A one-dimensional cluster A₃B with contact forces

The real line holds three bosons A of mass 1 and one particle B of mass 4. H = Σpᵢ²/2mᵢ + Σgᵢⱼδ(xᵢ − xⱼ) over six pairs (ħ = 1), where g(AA) = −2 and g(AB) = −1. Is A₃B stable, and where is the bottom E of its spectrum?

Decimal bounds, including those on the margin of stability, are rounded outwards (lower ones down, upper ones up). Percentages come from the printed bounds.

A pair of reduced mass μ has the cusp exp(−κ|x|), with κ = −μg: κ(AA) = 2 × 1/2 = 1 and κ(AB) = 1 × 4/5 = 4/5. So A₂ is bound at −½ × 1 × 2 = −1 and AB is bound at −½ × 4/5 × 1 = −2/5.

Hall–Post: the internal kinetic energy is the sum of the pairs' relative ones with weights (mᵢ + mⱼ)/7, and each weight divides that pair's energy. That gives E ≥ −3 × 1/(2/7) − 3 × (2/5)/(5/7) = −609/50 = −12.1800.

Barta: E is at least the least Hψ/ψ of any positive ψ. The product ψ of the six cusps cancels every δ, and decays in each gap at the rate a = Σκ of the pairs spanning it. With vᵢ = −∂ᵢ ln ψ/mᵢ, the two orderings up to reflection have
ordering | a | v | Hψ/ψ = −Σ½mv² | probability
AAAB | 14/5, 18/5, 12/5 | −14/5, −4/5, 6/5, 3/5 | −98/25 − 8/25 − 18/25 − 18/25 = −142/25 | 7/13
AABA | 14/5, 18/5, 14/5 | −14/5, −4/5, 1/5, 14/5 | −98/25 − 8/25 − 2/25 − 98/25 = −206/25 | 6/13
The least value, in AABA, proves E ≥ −206/25 = −8.2400. The probabilities go as 1/Πa, and averaging gives E ≤ −446/65 ≤ −6.8615.

The v need not be a gradient. Squaring ∂ᵢ + mᵢvᵢ proves E ≥ −max Σ½mv² whenever the separation speeds of two neighbours, before and after their exchange, add up to at least −2g: 4 for AA and 2 for AB. The optimum rounds to this, with v reversed and negated in mirror images.
ordering | v | Σ½mv²
AAAB | −3.07, −1.07, 0.93, 0.8 | 6.99735
AABA | −2.73, −0.73, 0.27, 2.4 | 7.0187
In AABA, for instance, AA has 2 × 2 = 4, AB has 1 + 1 = 2 with ABAA and BA has 2.13 − 0.13 = 2 with AAAB. Hence E ≥ −7.0187.

For an upper bound, let the rate in a gap depend freely on the two groups that it separates: a = 2.8 for A–A₂B, 2.9 for B–A₃ and 3.7 for A₂–AB.
ordering | probability | v | Σ½mv² | contacts Σga
AAAB | 0.4912 | −2.8, −0.9, 0.8, 0.725 | 5.696 | −5.6 − 7.4 − 2.9 = −15.9
AABA | 0.5088 | −2.8, −0.9, 0.225, 2.8 | 8.346 | −5.6 − 3.7 − 2.8 = −12.1
The unrounded entries give E ≤ −6.9221, and sums of 3, 8 and 24 such functions, with identical particles told apart and then symmetrized, give −6.9503, −6.9629 and −6.9679 (1.4 s).

Against E ≤ −6.9679, relative gaps are 75% for Hall–Post, 18% for Barta and 0.60% for the unrounded v, whose bound is −7.0096 (8 ms). Uncertified, the optimum's multipliers (and the trial state) give probability 0.573 (0.541) to AABA and 0.427 (0.459) to AAAB, while ⟨δ⟩ is 1.55 (1.54) for AA and 1.58 (1.57) for AB.

The same bound on the fragments gives thresholds of −4 for B + A₃, at least −2.4020 for A + A₂B and −7/5 for A₂ + AB. So A₃B is stable, by at least 2.9679 and at most 3.0096, against B + A₃.